Weighted clusters for the mixed-field Ising antiferromagnet on the Lieb lattice, g = 2.5, h = 1

Spins 1/2 with Pauli matrices X, Y, Z sit on the infinite Lieb lattice (a square lattice with an extra site on every bond). Its 2D cell has three sites (A, B1, B2), and B1(0,1) is B1 shifted by (0,1) cells. Each cell's four bonds are equivalent, with J = 1: A–B1, A–B1(0,1), A–B2, A–B2(1,0).
H = Σ J ZᵢZⱼ − h Σ Xᵢ − g Σ Zᵢ counts each bond once, with g = 2.5 and h = 1. Bound the ground-state energy per site, e.

Bounds are rounded outwards (lower ones down, upper ones up). Gaps and percentages come from the printed numbers.

Let z be the mean of ⟨ZZ⟩ over the bonds, x(A), x(B) those of ⟨X⟩ over each letter's sites and m(A), m(B) those of ⟨Z⟩ over each letter's sites. Then e = (4/3)z − (1/3)x(A) − (2/3)x(B) − (5/6)m(A) − (5/3)m(B). A site's X term anticommutes with its half of its bonds plus its Z term, of norm 4.5 at an A site and 3.5 at a B site. Their squares add, so e ≥ −(1/3)√(1² + 4.5²) − (2/3)√(1² + 3.5²) ≥ −3.9633.

Any state bounds e from above. These repeat a unit along the given cell vectors, perhaps with commuting or disjoint gates on top, so that interval arithmetic can evaluate them on the infinite lattice.
optimized unit | repeated by | e ≤
three unentangled spins | (1,0) (0,1) | −2.3468
three spins with 4 commuting gates exp(−iθSᶻSᶻ), one a bond, in local axes | (1,0) (0,1) | −2.3499
one 12-site cluster | (2,0) (0,2) | −2.3492
one 12-site cluster joined by three 4-site gates | (2,0) (1,−2) | −2.3501

For Anderson's cluster bound, spread one cell's total couplings, 4 for z, −1 for x(A), −2 for x(B), −2.5 for m(A) and −5 for m(B), over the matching terms in a cluster, to make an operator W. Averaged over its symmetry copies, ⟨W⟩ = 3e in the ground state, so e ≥ λ/3 for its lowest eigenvalue λ. The weights can be tuned, and other terms added with weights that cancel over equivalent places, since neither changes that average. These are five of 44 clusters tried with tuned weights, each the best trade-off of bound and simplicity in its size range:
I, B1 with its two neighbours: B1, A, A(0,−1)
II, B1 with its two neighbours and four further sites: B1, A, A(0,−1), B2, B2(1,0), B2(0,−1), B2(1,−1)
III, an octagon: A, B1, A(0,−1), B2(0,−1), A(−1,−1), B1(−1,0), A(−1,0), B2
IV, B1 with its two neighbours and eight further sites: B1, A, A(0,−1), B2, B2(1,0), B2(0,−1), B2(1,−1), A(1,0), A(−1,0), A(1,−1), A(−1,−1)
V, an octagon with four of its eight neighbours: A, B1, A(0,−1), B2(0,−1), A(−1,−1), B1(−1,0), A(−1,0), B2, B1(−1,1), B1(−1,−1), B1(0,1), B1(0,−1)

The table has certified lower bounds on e, with the number of free weights in brackets. The gap is from a row's best bound to the best trial state's energy, relative to that energy's magnitude, 2.3501.
cluster | sites | bonds | equal weights | tuned weights | added pair terms | added three-site terms | gap | seconds
I | 3 | 2 | −2.3523 | none free | none free | not run | 0.094% | <0.1
II | 7 | 6 | −2.3546 | −2.3508 (3) | −2.3508 (8) | −2.3508 (12) | 0.030% | 0.5
III | 8 | 8 | −2.3512 | none free | none free | none free | 0.047% | <0.1
IV | 11 | 10 | −2.5232 | −2.3506 (6) | −2.3506 (35) | not run | 0.021% | 1
V | 12 | 12 | −2.3532 | −2.3507 (6) | −2.3507 (44) | not run | 0.026% | 4
On IV, tuned weights close 99.7% of the gap from −2.5232 and added pair terms none.

Number the sites of I from 1 to 3. Equal weights put 2 for z on 1–2, 1–3; −0.5 for x(A) on 2, 3; −2 for x(B) on 1; −1.25 for m(A) on 2, 3; −5 for m(B) on 1. Interval Cholesky factorization proves W ≥ −7.0567, so e ≥ −2.3523.

The best lower bound is the table's entry for IV with tuned weights, whose certificate isn't printed. So −2.3506 ≤ e ≤ −2.3501. Diagonalizing 12 sites with periods (2,0) (0,2) gives an uncertified −2.3502.

Retuning cluster IV, without added terms, at other values of g gives these bounds, beside some of its uncertified means:
g | e ≥ | m(A) | m(B)
1 | −1.8355 | −0.93 | 0.94
1.5 | −1.9976 | −0.91 | 0.95
2 | −2.1684 | −0.87 | 0.96
3 | −2.5521 | −0.64 | 0.97
3.5 | −2.7909 | −0.32 | 0.96
4.5 | −3.4736 | 0.54 | 0.95
Used as a trial state at another g, the original ground state has energy e + (−(1/3)m(A) − (2/3)m(B))(g − 2.5), which can't be below that row's bound. Since e ≤ −2.3501, g = 3 gives (1/3)m(A) + (2/3)m(B) ≤ (−2.5521 + 2.3501)/(−0.5) ≤ 0.404 and g = 2 gives (1/3)m(A) + (2/3)m(B) ≥ (−2.1684 + 2.3501)/0.5 ≥ 0.363.